Delsarte–Yudin bounds for 54 particles on the sphere S⁶ with the logarithmic repulsion −ln r

N = 54 classical particles lie on the unit sphere in ℝ⁷, and r is the chord between two. The energy E sums −ln r over all 1431 pairs, and E₀ is its minimum.

Bounds are rounded outwards (lower ones down, upper ones up). Gaps come from the printed bounds.

With t = x·y = 1 − r²/2, a pair has f(t) = −½ ln(2 − 2t). The zonal polynomials of S⁶ are P₁ = t, P₂ = (7t² − 1)/6, P₃ = (3t³ − t)/2, P₄ = (33t⁴ − 18t² + 1)/16, P₅ = (143t⁵ − 110t³ + 15t)/48, … By the addition theorem, each structure factor S_k = 1 + (1/27) Σ_pairs P_k(t) is a sum of squares. For h = Σ c_k P_k,
E = 1458 c₀ − 27 h(1) + Σ_pairs (f − h) + 27 Σ_(k≥1) c_k S_k,
so E₀ ≥ 1458 c₀ − 27 h(1) if h ≤ f and c₁, c₂, … ≥ 0.

Where should h touch f? The uniform moments are ⟨t^j⟩ = 0, 1/7, 0, 1/21, 0, … If S₁ to S_m vanished, a particle's 53 partners would have Σ t^j = 54⟨t^j⟩ − 1 = −1, 47/7, −1, 11/7, −1, … up to j = m. Rule m, the Gauss or Radau quadrature for these sums, puts w partners at each root t of a polynomial. As f's derivatives are nonnegative, its Hermite interpolant there is an h ≤ f. Each has c_k ≥ 0, and proves E₀ ≥ 27 Σ w f. The last column is the rule's own 1 + Σ w P_(m+1)(t), which no real configuration can make negative. All entries are calculated from the unrounded t and w.
m | polynomial | t (w) | f(t) | lower bound | S_(m+1)
1 | 53t + 1 | −0.019 (53) | −0.3559 | −509.4 | −7.8
2 | (t + 1)(91t − 10) | −1 (6.15), 0.110 (46.85) | −0.6931, −0.2884 | −479.9 | −7.6
3 | 161t² + 21t − 20 | −0.424 (23.07), 0.293 (29.93) | −0.5232, −0.1731 | −465.77 | −1.3
4 | (t + 1)(90t² + t − 10) | −1 (0.93), −0.339 (25.71), 0.328 (26.36) | −0.6931, −0.4925, −0.1480 | −464.568 | 0.17
At m = 5, 57t³ + 63t² − 5t − 7 has a root outside (−1, 1). Rule 4 has S₆ = 3.7, S₇ = −0.0051, S₈ = 0.90, S₉ = 0.11, S₁₀ = 2.3.

For an explicit h of degree 4, round the nodes to −1, −0.35, −0.35, 0.35, 0.35 (doubled where h is tangent). Calculated unrounded and shown to 6 decimals, f's divided differences are
order 0: −0.693147, −0.496626, −0.496626, −0.131182, −0.131182
order 1: 0.30234, 0.37037, 0.522063, 0.769231
order 2: 0.104661, 0.216703, 0.353098
order 3: 0.082994, 0.194849
order 4: 0.082856
h = −0.693147 + 0.30234(t + 1) + 0.104661(t + 1)(t + 0.35) + 0.082994(t + 1)(t + 0.35)² + 0.082856(t + 1)(t + 0.35)²(t − 0.35)
= −0.347561 + 0.498193t + 0.264601t² + 0.194849t³ + 0.082856t⁴
= −0.305815 + 0.563143 P₁ + 0.265538 P₂ + 0.129899 P₃ + 0.040173 P₄.
Here f − h = (t + 1)(t + 0.35)²(t − 0.35)² f⁽⁵⁾(ξ)/120 ≥ 0, h(1) = 0.692938 and E₀ ≥ −464.59.

Rule 4 violates S₇ ≥ 0. Linear programs go further, with h ≤ f proved in interval arithmetic.
degree | k > 4 held at S_k ≈ 0 | nearest shells t (w) with w ≥ 0.01, uncertified | lower bound | next S_k ≤ −0.002 (k ≤ 18) | seconds
7 | 7 | −0.999 (0.93), −0.339 (25.71), 0.328 (26.36) | −464.568 | – | 0.1

The best of 1000 numerical descents has, numerically, 6 kinds of site (15 + 15 + 10 + 10 + 3 + 1), with t from −0.999 to 0.427. Its verified energy gives −464.568 ≤ E₀ ≤ −464.365. Random positions average −431.42, so the correlation energy (the amount that the upper bound saves) is 32.95. Relative to the correlation energy, the gap is 137% at degree 1, 47% at 2, 4.3% at 3, 0.62% at 4 and 0.62% at 7.

Of the remaining gap of 0.203, Σ (f − h) supplies 27.8% (all shares are uncertified, and from unrounded values). Here the trial's pairs are assigned to the relaxed optimum's nearest shell in t:
r | partners, relaxed | partners, trial | share of gap
1.159 | 26.4 | 26.04 | 18.5%
1.636 | 25.7 | 25.93 | 8.1%
2.000 | 0.93 | 1.04 | 1.2%
The S_k supply 72.2%. Forbidding P_k at degree 7 adds the last column to the relative gap. A 0 means zero within the solvers' tolerance.
k | c_k | relaxed S_k | trial S_k | share of gap | loss
1 | 0.561 | 0 | 0 | 0% | 1000%
2 | 0.263 | 0 | 0.00087 | 3.1% | 128%
3 | 0.125 | 0 | 0.018 | 29.7% | 40%
4 | 0.0387 | 0 | 0.069 | 35.8% | 3.6%
5 | 0 | 0.17 | 0.16 | 0% | 0
6 | 0 | 3.7 | 3.6 | 0% | 0
7 | 0.00249 | 0 | 0.11 | 3.6% | 0.0010%

No slack term can exceed the gap, so a ground state has every r ≥ 0.52 (by interval bounds on the last f − h; the trial's least is 1.071) and S₁ ≤ 0.203/(27c₁) ≤ 0.014, or |Σx| ≤ 0.87.